Ground state of 8 particles with the Yukawa repulsion exp(−r)/r on a cone

8 identical classical particles lie on the cone z = 0.5ρ, ρ ≤ 1 (ρ is the distance from the z axis). Each of the 28 pairs adds v = exp(−r)/r, with r the straight-line distance. Enclose the lowest energy E₀ over all configurations.

Bounds, including the cost of any other n, are rounded outwards (lower ones down, upper ones up). Gaps come from the printed bounds.

The tangent in r² at r = 1.51 gives v ≥ 0.3299 − 0.080525r² (rounded outwards). All points lie in a ball of squared radius 1, so Σ_pairs r² ≤ 64, and E₀ ≥ 4.08. A regular 8-gon at ρ = 1 has the distances 0.765, 1.414, 1.848, 2. Unrounded, they give v = 0.6078, 0.1719, 0.08529, 0.06767, so E₀ ≤ 7.191.

The best of 600 numerical descents (point group C7v), with its particles grouped by place on the meridian, and with distances and energies from the unrounded positions:
particles | ρ | z | azimuths φ (°) | nearest r | Σv within
1 | 0 | 0 | – | 1.118 | 0
7 | 1 | 0.5 | 0 51 103 154 206 257 309 | 0.868 | 4.835209
Pairs between rows add 2.046855. The total, verified and rounded up, gives E₀ ≤ 6.88207.

Let K(x, x′) = Σ_m K_m(s, s′) cos m(φ − φ′), s being the place on the meridian. If each K_m is a positive semidefinite form in a few functions of s, then Σ_ij K, with i = j included, is a sum of squares. Subtracting it and sharing the one-body terms among the pairs gives E₀ ≥ 28 min [v − 2K(x, x′) + W(x) + W(x′)] with W = −K(x, x)/7. With functions adapted to the trial configuration above, a semidefinite program picks K at sampled positions, and the minimum is then bounded rigorously on small cells that cover all positions. Its dual, the relaxed optimum, is a pair distribution that no configuration need have. The table gives its (uncertified) particle count and mean z in zones cut midway between the rows above, omitting zones with under 0.01 and merging neighbours whose means nearly coincide. Gaps are relative to 8a|v′(a)| = 7.23, with a = 0.868 the median nearest distance.
functions for m = 0, 1, … | relaxed optimum | lower bound | gap | seconds
3 1 1 | 8 at 0.5 | 5.58 | 18% | 3.9
3 2 1 1 | 8 at 0.5 | 6.459 | 5.9% | 4.4
5 3 2 2 1 1 | 1 at ≈0, 7 at 0.5 | 6.88172 | 0.0048% | 5.7

A harmonic costs nothing on a thin ring where its own sum vanishes. On the trial's largest row, the unrounded angles give Σ_ij cos m(φ − φ′) = 0 for m = 1 to 5. Most of the best kernel's gap of 0.00035 is lost in passing from sampled positions to whole cells.

The number n of particles with z < 0.25 is 1 in the trial and 1 in the best kernel's relaxed optimum. Once n is fixed, pairs with two, one or no particles there can have separate minima. For n = 1 a new kernel gives 7 × 0.25815262 + 21 × 0.24165294 ≥ 6.88178. One more kernel is made for n = 0 and one for n = 2 to 8 together (13 s in all), and each n takes the best bound from any kernel, the earlier ones included:
n | E, at least
0 | 7.12544
1 | 6.88178
2 | 7.79621
3 | 8.65697
4 to 8 | 9.42122
Every ground state thus has n = 1, and any other n costs at least 0.24 more. In all, 6.88178 ≤ E₀ ≤ 6.88207, a gap of 0.0040% against the tangent's 39%.